Handy–Bessis bounds for the potential −1/r − 0.25r + 0.1r² (three dimensions, ℓ = 1)

A particle in three dimensions has H = ½p² + V(r), with V = −1/r − 0.25r + 0.1r² and ħ = m = 1. Its angular momentum is ℓ = 1. Bound the lowest level of this sector, E₀.

Bounds, including derived ones, are rounded outwards (lower ones down, upper ones up). Widths come from the printed numbers.

The reduced radial function u obeys −0.5u″ + Uu = Eu, with U = r⁻² − r⁻¹ − 0.25r + 0.1r², and vanishes at the origin like r². The lowest state has no node, so μₜ = ∫rᵗ Gu dr, with G = r², are the moments of a positive measure. For a test function Gh, (H − E)Gh = GR with
  R = −0.5h″ − 2r⁻¹h′ + (0.1r² − 0.25r − r⁻¹ − E)h.
At E = E₀, ∫GRu dr = 0. Taking h = rᵗ gives
  0.1μₜ₊₂ − 0.25μₜ₊₁ − Eμₜ − μₜ₋₁ − 0.5t(t + 3)μₜ₋₂ = 0
With μ₀ = 1, in terms of E, μ₁ and μ₋₁,
  μ₂ = 10E + 2.5μ₁ + 10μ₋₁
  μ₃ = 10 + 25E + 6.25μ₁ + 10Eμ₁ + 45μ₋₁
  μ₄ = 75 + 62.5E + 100E² + 25.625μ₁ + 50Eμ₁ + 112.5μ₋₁ + 100Eμ₋₁
  μ₅ = (3000 + 5700E + 8000E² + 2865μ₁ + 3000Eμ₁ + 1600E²μ₁ + 6100μ₋₁ + 11200Eμ₋₁)/16

Their Hankel matrix must be positive, also when weighted by r⁻¹. For instance,
  μ₂ − μ₁² = 10E + 2.5μ₁ + 10μ₋₁ − μ₁² ≥ 0
  μ₁μ₃ − μ₂² = −100E² + 10μ₁ − 25Eμ₁ − 200Eμ₋₁ + 10Eμ₁² − 5μ₁μ₋₁ − 100μ₋₁² ≥ 0
Where that fails, some h has R > 0, which the integral above forbids at E₀. At E = −0.01,
  h = r⁴ − 26r³ + 250r² − 1050r + 1647
  h′ = 4r³ − 78r² + 500r − 1050
  h″ = 12r² − 156r + 500
  R = 0.1r⁶ − 2.85r⁵ + 31.51r⁴ − 168.76r³ + 441.7r² − 438.25r − 183.53 + 453r⁻¹
R is positive for r > 0, with minimum 1.0 at r ≈ 4.03. As h > 0 too, the local energy E + R/h exceeds E, and E₀ > −0.01 (Barta).
At E = 0.24,
  h = r⁴ − 170r² + 1220r − 2450
  h′ = 4r³ − 340r + 1220
  h″ = 12r² − 340
  R = 0.1r⁶ − 0.25r⁵ − 17.24r⁴ + 163.5r³ − 523.2r² + 489.7r + 218 + 10r⁻¹
R is positive for r > 0, with minimum 0.92 at r ≈ 3.44. Here h changes sign at r ≈ 4.38. Kept only where h < 0, so that hR < 0, the test function is a trial state of energy below E, so E₀ < 0.24.
The table has the best bounds found as more moments are used, each with an exactly checked h. Diagonalization guides the search for E. The interval's width is relative to the first excitation energy in this sector, E₁ − E₀ ≈ 0.770.

moments up to | matrix size | E₀ | width | seconds
r² | 2 | none | — | 0.009
r⁴ | 3 | ≥ −0.48 | — | 0.02
r⁶ | 4 | [0.005, 0.19] | 0.24 | 0.02
r⁸ | 5 | [0.027, 0.056] | 0.038 | 0.02
r¹⁰ | 6 | [0.0462, 0.055] | 0.011 | 0.03
r¹² | 7 | [0.0470, 0.0486] | 0.0021 | 0.04
r¹⁴ | 8 | [0.04775, 0.04797] | 2.9×10⁻⁴ | 0.05
r¹⁶ | 9 | [0.047873, 0.047917] | 5.7×10⁻⁵ | 0.05
r²⁰ | 11 | [0.0478797, 0.0478811] | 1.8×10⁻⁶ | 0.08
r²⁴ | 13 | [0.047880362, 0.047880398] | 4.7×10⁻⁸ | 0.1

With moments up to r⁸: without the matrix weighted by r⁻¹, only E₀ ≥ 0.024 is found. Any positive factor may multiply both the measure and the test function, which changes the recursion. With moments up to r⁸, and factors scaled to the diagonalized state's size:

factor | E₀ | width
exp(−0.5r) | [0.0450, 0.064] | 0.025
exp(−r) | [0.037, 0.0498] | 0.017
exp(−3r) | [0.0432, 0.12] | 0.10
exp(−0.1r²) | [0.0464, 0.0507] | 0.0056
exp(−0.2r²) | [0.0468, 0.0490] | 0.0029
exp(−0.6r²) | ≤ 0.14 | —

With the factor exp(−0.2r²),
  R = −0.5h″ + (0.4r − 2r⁻¹)h′ + (0.02r² − 0.25r + 1 − r⁻¹ − E)h
  0.02μₜ₊₂ − 0.25μₜ₊₁ + [0.2(2t + 5) − E]μₜ − μₜ₋₁ − 0.5t(t + 3)μₜ₋₂ = 0
At E = 0.03,
  h = r⁴ − 12r³ + 59r² − 143r + 280
  h′ = 4r³ − 36r² + 118r − 143
  h″ = 12r² − 72r + 118
  R = 0.02r⁶ − 0.49r⁵ + 6.75r⁴ − 44.65r³ + 143.78r² − 216.91r + 119.6 + 6r⁻¹
R is positive for r > 0, with minimum 0.19 at r ≈ 1.87. Also h > 0, so E₀ > 0.03.
At E = 0.06,
  h = r⁴ + 200r³ − 2000r² + 7300r − 24000
  h′ = 4r³ + 600r² − 4000r + 7300
  h″ = 12r² + 1200r − 4000
  R = 0.02r⁶ + 3.75r⁵ − 87.46r⁴ + 1073r³ − 5999r² + 15982r − 19860 + 9400r⁻¹
R is positive for r > 0, with minimum 41 at r ≈ 2.97. Here h changes sign at r ≈ 6.99, so E₀ < 0.06.

moments up to | E₀ with this factor | width | seconds
r² | none | — | 0.009
r⁴ | [−0.17, 0.095] | 0.34 | 0.02
r⁶ | [0.035, 0.056] | 0.027 | 0.02
r⁸ | [0.0468, 0.0490] | 0.0029 | 0.02
r¹⁰ | [0.04778, 0.04801] | 3.0×10⁻⁴ | 0.03
r¹² | [0.047870, 0.047895] | 3.2×10⁻⁵ | 0.04
r¹⁴ | [0.0478794, 0.0478820] | 3.4×10⁻⁶ | 0.05
r¹⁶ | [0.04788030, 0.04788055] | 3.2×10⁻⁷ | 0.06
r²⁰ | [0.047880392, 0.047880395] | 3.9×10⁻⁹ | 0.08

Perturbation theory about the Coulomb potential −2/r, whose lowest state is r² exp(−r), multiplies that state by 1 + h₁ + h₂ + …, with
  h₁ = (60r − 3r² − 4r³)/120
  h₂ = (24570r² + 60r³ − 1455r⁴ + 264r⁵ + 80r⁶)/144000
Its partial sums, of the terms as rounded, compare with the best bounds on E₀ as follows.

order | energy term | sum | (sum − nearer bound)/(E₁ − E₀)
0 and 1 | 0.125 | 0.1250 | 0.10
2 | −113/320 ≈ −0.3531 | −0.2281 | −0.36
3 | 6383/2560 ≈ 2.4934 | 2.2653 | 2.9
4 | ≈ −28.8141 | −26.5488 | −35

Let E* be the lowest level for ℓ = 2. With test functions r³ exp(−0.2r²) h,
  R = −0.5h″ + (0.4r − 3r⁻¹)h′ + (0.02r² − 0.25r + 1.4 − r⁻¹ − E)h
  0.02μₜ₊₂ − 0.25μₜ₊₁ + [0.2(2t + 7) − E]μₜ − μₜ₋₁ − 0.5t(t + 5)μₜ₋₂ = 0
  μ₂ = −70 + 50E + 12.5μ₁ + 50μ₋₁
  μ₃ = −825 + 625E + 66.25μ₁ + 50Eμ₁ + 775μ₋₁
  μ₄ = −2262.5 − 1187.5E + 2500E² − 496.875μ₁ + 1250Eμ₁ + 4187.5μ₋₁ + 2500Eμ₋₁
At E = 0.474,
  h = r⁴ − 14r³ + 80r² − 210r + 625
  h′ = 4r³ − 42r² + 160r − 210
  h″ = 12r² − 84r + 160
  R = 0.02r⁶ − 0.53r⁵ + 7.626r⁴ − 54.964r³ + 199.08r² − 346.71r + 228.75 + 5r⁻¹
R is positive for r > 0, with minimum 0.12 at r ≈ 2.26. Also h > 0, so E* > 0.474.
At E = 0.52,
  h = r² − 200
  h′ = 2r
  h″ = 2
  R = 0.02r⁴ − 0.25r³ − 2.32r² + 49r − 183 + 200r⁻¹
R is positive for r > 0, with minimum 1.8 at r ≈ 2.40. Here h changes sign at r ≈ 14.1, so E* < 0.52.
Moments up to r²⁰ put E* in [0.480103073, 0.480103074], and E* − E₀ in [0.432222678, 0.432222682].